Replacing the long-range repulsion in an acyclic C₁₁H₁₃ radical by a short-range lower bound

The molecule is C₁₁H₁₃, with the SMILES [CH2]C=CC(C=C)=C(C=C)C=C. Its 11 carbons, numbered in that order, have one π orbital each, and the 10 bonds are 1–2–3–4–5–6, 7–8–9, 10–11, 4–7 and 7–10. The Hamiltonian is H = −t Σ hᵢⱼ + U Σ nᵢ↑nᵢ↓ + Σ Vᵢⱼ(nᵢ − 1)(nⱼ − 1), where hᵢⱼ = Σσ (c†ᵢσ cⱼσ + h.c.) hops along a bond. Here t = 2.4 eV and U = 8 eV. The geometry is idealized as flat, with bonds of 1.4 Å and 120° angles; 1–2–3–4, 2–3–4–7, 7–4–5–6, 3–4–7–8, 4–7–8–9 and 4–7–10–11 are trans. The last sum has each pair of atoms once. At r Å apart, Vᵢⱼ is the screened form U/(2√(1 + 0.6117r²)) rounded to 0.01 eV, which at the shortest distances gives 2.70 eV at 1.40 Å, 1.87 eV at 2.42 Å and 1.66 eV at 2.80 Å.

E₀ is the lowest energy of this finite Pariser–Parr–Pople model with 11 π electrons. How much of the repulsion can a short-range model keep, while staying below it as an operator?

Bounds are rounded outwards (lower ones down, upper ones up), and the uniform repulsion W is rounded down. Errors come from the printed numbers.

Up to one-body terms the repulsion is ½Σᵢⱼ Vᵢⱼnᵢnⱼ, with Vᵢᵢ = U. Some of its rows are:
atom 1: 8.00, 2.70, 1.87, 1.31, 1.16, 1.31, 1.02, 0.82, 0.69, 0.98, 0.78
atom 2: 2.70, 8.00, 2.70, 1.87, 1.66, 1.87, 1.31, 1.02, 0.82, 1.16, 0.89
atom 3: 1.87, 2.70, 8.00, 2.70, 1.87, 1.66, 1.87, 1.31, 1.02, 1.66, 1.16
atom 4: 1.31, 1.87, 2.70, 8.00, 2.70, 1.87, 2.70, 1.87, 1.31, 1.87, 1.31
atom 5: 1.16, 1.66, 1.87, 2.70, 8.00, 2.70, 1.87, 1.66, 1.16, 1.31, 1.02
atom 6: 1.31, 1.87, 1.66, 1.87, 2.70, 8.00, 1.31, 1.16, 0.89, 1.02, 0.82

Put xᵢ = nᵢ − 1, so that Σxᵢ = 0; all eigenvalues below are on such neutral vectors. If V − W is positive semidefinite on them, dropping ½x·(V − W)x can only lower the energy. This is Onsager's argument, and it leaves the repulsion W and a one-body potential. The simpler model's ground state, tried in the full H, also gives an upper bound. A uniform on-site W can be as large as V's least eigenvalue, 4.619 eV, whose charge pattern is (0.03, −0.12, 0.30, −0.56, 0.29, −0.09, 0.56, −0.29, 0.09, −0.29, 0.09). With W = 4.61 eV, the dropped term's mean in H's numerical ground state is spread over V's eigenvectors as follows.

eigenvalue v | ⟨x²⟩ along it | ½(v − 4.61)⟨x²⟩
4.619 | 0.5501 | 0.002
4.883 | 0.5003 | 0.068
4.950 | 0.4920 | 0.084
5.094 | 0.4869 | 0.118
5.405 | 0.4466 | 0.178
5.842 | 0.3246 | 0.200
6.848 | 0.1484 | 0.166
7.246 | 0.1421 | 0.187
8.143 | 0.0983 | 0.174
10.726 | 0.0489 | 0.150

A small semidefinite program then chooses, for each of three ranges, a W that is positive semidefinite on neutral vectors and makes that mean nearly least, and V − W ⪰ 0 is checked exactly after rounding. The table has each entry where some W isn't 0.

atom or pair | V | W on-site | W up to one bond | W up to two bonds
1 | 8.00 | 5.89 | 6.08 | 6.85
2 | 8.00 | 4.46 | 5.49 | 5.94
3 | 8.00 | 4.95 | 5.37 | 5.89
4 | 8.00 | 4.37 | 5.33 | 6.11
5 | 8.00 | 4.40 | 5.84 | 5.82
6 | 8.00 | 5.69 | 6.13 | 6.08
7 | 8.00 | 4.52 | 5.47 | 6.37
8 | 8.00 | 4.73 | 5.82 | 5.95
9 | 8.00 | 5.24 | 6.04 | 5.95
10 | 8.00 | 4.55 | 5.78 | 5.99
11 | 8.00 | 5.49 | 6.10 | 6.15
1–2 | 2.70 | 0 | 0.61 | 1.17
2–3 | 2.70 | 0 | 0.44 | 0.85
3–4 | 2.70 | 0 | 0.42 | 0.81
4–5 | 2.70 | 0 | 0.45 | 0.83
4–7 | 2.70 | 0 | 0.43 | 1.04
5–6 | 2.70 | 0 | 0.98 | 0.87
7–8 | 2.70 | 0 | 0.50 | 1.01
7–10 | 2.70 | 0 | 0.50 | 1.03
8–9 | 2.70 | 0 | 0.94 | 0.88
10–11 | 2.70 | 0 | 0.91 | 0.97
1–3 | 1.87 | 0 | 0 | 0.46
2–4 | 1.87 | 0 | 0 | 0.16
3–5 | 1.87 | 0 | 0 | 0.14
3–7 | 1.87 | 0 | 0 | 0.28
4–6 | 1.87 | 0 | 0 | 0.18
4–8 | 1.87 | 0 | 0 | 0.28
4–10 | 1.87 | 0 | 0 | 0.25
5–7 | 1.87 | 0 | 0 | 0.27
7–9 | 1.87 | 0 | 0 | 0.35
7–11 | 1.87 | 0 | 0 | 0.39
8–10 | 1.87 | 0 | 0 | 0.19

Each interacting model's energy is certified by Barta's inequality in Lieb's cone of spin-reflection-positive states, in about 0.9 s. The best determinant found gives −17.381 eV, which is 2.079 eV above the last row's upper bound. Errors are measured from that bound, as shares of this correlation energy.

W | largest eigenvalue of V − W | dropped term's mean in H's state | Σ⟨nᵢ↑nᵢ↓⟩ in the simpler model | E₀ ≥ | E₀ ≤ | lower bound's error
none (Hartree) | 10.73 | 8.790 | 2.70 | −31.238 | −16.351 | 567%
uniform on-site | 6.12 | 1.327 | 1.79 | −20.901 | −19.330 | 69%
on-site | 5.72 | 0.901 | 1.72 | −20.435 | −19.377 | 47%
up to one bond | 3.97 | 0.491 | 1.68 | −19.974 | −19.436 | 25%
up to two bonds | 3.20 | 0.316 | 1.66 | −19.787 | −19.450 | 16%
all of V | 0.00 | 0.000 | 1.62 | −19.461 | −19.460 | –

Cutting V off in the fluctuations x, while keeping the one-body potential, isn't safe. Taking U alone or U and the bonds' Vᵢⱼ as W leaves least eigenvalues of −3.38 and −3.92 eV in V − W, and gives energies of about −15.838 and −19.294 eV, both above E₀.